Hydrogen near a hard hyperbolic hollow

Let r₁ and r₂ be the distances from z = −0.5 and z = 0.5 on the axis. An electron is kept to r₁ − r₂ > 0.8, with ψ = 0 on the boundary and H = −½∇² − 1/r₂, in atomic units. Enclose E, the lowest level with L_z = 0, in the 3D continuum.

Bounds are rounded outwards (lower ones down, upper ones up), as are the least and greatest ratios before they are added. Gaps come from the printed numbers.

Removing the wall gives E ≥ −1/2.

With ξ, η = (r₁ ± r₂) and ψ = f(ξ)g(η), 2r₁r₂(H − ε)ψ/ψ = α(ξ) + β(η), where
  αf = (1 − ξ²)f″ − 2ξf′ − (½εξ² + ξ)f,
  βg = (η² − 1)g″ + 2ηg′ + (½εη² − η)g.
For positive f and g that vanish at the wall, min α + min β ≥ 0 proves E ≥ ε, and max α + max β ≤ 0 proves E ≤ ε, since (H − ε)ψ/ψ then has one sign (Barta). Write ε = −p²/0.5. Put t = (ξ − 1)/(ξ + 1) in f and η = 1 − 0.2t in g, with derivatives in t from now on. The form f = e^(−pξ)(ξ + 1)^σ u(t), with σ = 0.5/p − 1, keeps α bounded. When a quotient's numerator and denominator are expanded in t^j(1 − t)^(n − j), it is a weighted mean of the ratios of their coefficients.

At p = 0.123:
  15129αu = −(15129t − 30258t² + 15129t³)u″ − (15129 + 55040.532t − 77613t²)u′ − (57549.379359 + 142129t)u,
  u = 1 + 8t + 5t²,
  α = (−178581.379359 − 1345428.290872t − 1051700.216795t² − 85805t³)/[15129(1 + 8t + 5t²)],
  with ratios −178581.379359/15129 ≈ −11.804, −1881172.428949/166419 ≈ −11.304, −4278300.936616/363096 ≈ −11.783, −2661514.887026/211806 ≈ −12.566.
  βg = −(10t − t²)g″ − (10 − 2t)g′ − (1.015129 − 0.2060516t + 0.00060516t²)g, and a finite β needs g″(1) = −(8/9)g′(1),
  g = (1 − t)(94 − 34t + 3t²) = 94 − 128t + 37t² − 3t³,
  β = (1184.577874 − 402.1167636t + 25.89197356t² + 0.63873024t³ − 0.00181548t⁴)/(94 − 34t + 3t²),
  with ratios 1184.577874/94 ≈ 12.602, 4336.1947324/342 ≈ 12.679, 5927.00892676/465 ≈ 12.746, 3584.38388256/280 ≈ 12.801, 808.98999872/63 ≈ 12.841.
Since −12.57 + 12.60 > 0, E ≥ −0.030258.

At p = 0.121:
  14641αu = −(14641t − 29282t² + 14641t³)u″ − (14641 + 55349.756t − 77077t²)u′ − (56742.519119 + 143641t)u,
  u = 1 + 9t + 11t²,
  α = (−188511.519119 − 1796675.476071t − 1796734.342309t² − 206459t³)/[14641(1 + 9t + 11t²)],
  with ratios −188511.519119/14641 ≈ −12.876, −2362210.033428/175692 ≈ −13.445, −5955619.851808/468512 ≈ −12.712, −3988380.337499/307461 ≈ −12.972.
  βg = −(10t − t²)g″ − (10 − 2t)g′ − (1.014641 − 0.2058564t + 0.00058564t²)g,
  g = (1 − t)(27 − 10t + t²) = 27 − 37t + 11t² − t³,
  β = (342.604693 − 128.2954672t + 8.91098272t² + 0.2117128t³ − 0.00058564t⁴)/(27 − 10t + t²),
  with ratios 342.604693/27 ≈ 12.689, 1242.1233048/98 ≈ 12.675, 1679.65273912/133 ≈ 12.629, 1003.56604864/80 ≈ 12.545, 223.43133568/18 ≈ 12.413.
Since −12.71 + 12.69 < 0, E ≤ −0.029282.

Polynomials fitted to flatten α and β do better, and are checked exactly. Numerical solutions guide the fits and each ε. The ranges are taken at ε ≈ E, and gaps are relative to the free level's binding 1/2.
degree | range of α | range of β | lower | upper | relative gap | seconds
2 | 0.14 | 3.4 | −0.0313 | −0.0242 | 0.014 | 0.1
3 | 2.5e-5 | 0.038 | −0.029889 | −0.029809 | 1.6e-4 | 0.1
4 | 4.1e-7 | 1.6e-4 | −0.02984743 | −0.02984709 | 6.8e-7 | 0.1
α and β approach the separation constants −12.66 and 12.66 (uncertified).

Scaling the wall and both foci together:
nucleus's z | lower | upper
0.35 | −0.02927 | −0.02926
0.45 | −0.02965 | −0.02964
0.5 | −0.02985 | −0.02984
0.7 | −0.03069 | −0.03068